Young-diagram inequalities for an SU(3) strip with three sites, one triangle and four squares per cell

For each n ∈ ℤ, the sites aₙ, bₙ and cₙ have three states (colours), P swaps two sites, and

H = Σₙ [P(aₙ, cₙ) + P(cₙ, bₙ₊₁) + 2 [P(aₙ, aₙ₊₁) + P(bₙ, bₙ₊₁)] + P(aₙ, bₙ₊₁) + P(bₙ, cₙ₊₁) + P(cₙ, aₙ₊₂)].

Bound the ground-state energy per cell, e, in exact rationals.

Bounds and percentage ranges are rounded outwards (lower ends down, upper ends up), but values after ≈ are rounded to the nearest. The gap and percentages come from the printed bounds.

Averaged over n, let x = ⟨P(aₙ, cₙ) + P(cₙ, bₙ₊₁)⟩/2, y = ⟨P(aₙ, aₙ₊₁) + P(bₙ, bₙ₊₁)⟩/2, z = ⟨P(aₙ, bₙ₊₁)⟩ and u = ⟨P(bₙ, cₙ₊₁) + P(cₙ, aₙ₊₂)⟩/2, so that e = 2x + 4y + z + 2u. A block here is two groups of sites, with one coupling inside each and one between them. The sum P(A) of all swaps in a group equals Σ(column − row) over the boxes of its Young diagram, which has at most three rows and is written by row lengths. The swaps across are P(A; B) = P(A ∪ B) − P(A) − P(B), and α⊗β → γ gives the diagrams of A, B and A ∪ B. A block's lowest level, averaged over its images under the lattice's symmetries, is a linear inequality on the means, and a linear program combines these.

Single bonds give x ≥ −1, y ≥ −1, z ≥ −1 and u ≥ −1, so e ≥ −2 − 4 − 1 − 2 = −9. Such blocks of three gain nothing in x, y, z and u alone.

Blocks of four sites:
- P(a₁, a₃; c₁, a₂) is least for [11]⊗[2] → [211], at −2 + 1 − 1 = −2, tied with [2]⊗[11] → [211] and [2]⊗[2] → [22], so x + 2y + u ≥ −2 (the last optimum had −4).
- P(c₁, c₃; b₂, a₃) is least for [11]⊗[2] → [211], at −2 + 1 − 1 = −2, tied with [2]⊗[11] → [211] and [2]⊗[2] → [22], so x + u ≥ −1 (was −2).
- P(a₁, b₃; a₂, b₂) is least for [11]⊗[2] → [211], at −2 + 1 − 1 = −2, tied with [2]⊗[11] → [211] and [2]⊗[2] → [22], so y + z ≥ −1 (was −2).
Then e = (3/2)(x + 2y + u) + (1/2)(x + u) + (y + z) ≥ −3 − 1/2 − 1 = −9/2 = −4.5. An optimal point is x = −7/8, y = −1/2, z = −1/2, u = −1/8. Such blocks of five gain nothing in x, y, z and u alone.

Blocks of six sites:
- P(a₁, b₁, c₁, b₃, c₃; b₂) is least for [32]⊗[1] → [321], at 0 − 2 = −2, tied with [41]⊗[1] → [411], so x + 2y + z + u ≥ −2 (was −5/2).
Then e = (x + 2y + z + u) + (x + 2y + u) ≥ −2 − 2 = −4. An optimal point is x = 0, y = −1/2, z = 0, u = −1.

All two-group blocks of up to six among nine consecutive sites (ordered a₁, b₁, c₁, a₂, …), with 16 unknowns, stay at −4.

From above, take products of antisymmetrized blocks. A swap is −1 inside one, and between blocks its mean is the chance of equal colours. Periods of 1, 2, 3 and 4 cells were searched.
- Single sites, repeated every two cells: give colour 1 to a₁, b₁, colour 2 to c₁, a₂ and colour 3 to b₂, c₂. Then x = 0, y = 0, z = 0 and u = 0, so e ≤ 0.
- Pairs, repeated every three cells: antisymmetrize a₁a₂ in colours {1, 2}, b₂b₃ in colours {2, 3} and a₃c₃ in colours {2, 3}; give colour 1 to b₁, c₁ and colour 3 to c₂. Then x = (2×1/2 + 3×0 − 1)/6 = 0, y = (−2×1 + 2×1/4 + 2×0)/6 = −1/4, z = (2×1/4 + 0)/3 = 1/6 and u = (4×0 + 1/2 + 1/4)/6 = 1/8, so e ≤ −7/12 ≈ −0.5833.
- Up to three sites, repeated every cell: antisymmetrize a₁c₁b₂ in a singlet. Then x = −1, y = 1/3, z = −1 and u = 1/3, so e ≤ −1.

Numerically, weighted clusters of 9 sites certify e ≥ −3.789 (0.8 s for the best cluster tried), and a matrix-product state of bond dimension 32 certifies e ≤ −2.662 (6 s). The gap between the rational bounds −4 and −1 is 3.00, about 53% of the best upper bound's depth below the infinite-temperature energy of 3. By the numerical bounds, the rational lower bound's own error is 7 to 45% of that gap.

The matrix-product state has x = −0.404, y = −0.419, z = −0.067 and u = −0.056 (uncertified).

With coupling J on the x, z and u bonds, e = 2Jx + 4y + Jz + 2Ju. The inequalities above give:

J | optimal x, y, z, u | e ≥
0 to 1 | 0, −1, 0, 0 | −4
1 to 2 | 0, −1/2, 0, −1 | −2 − 2J
2 to 8 | 0, 0, −1, −1 | −3J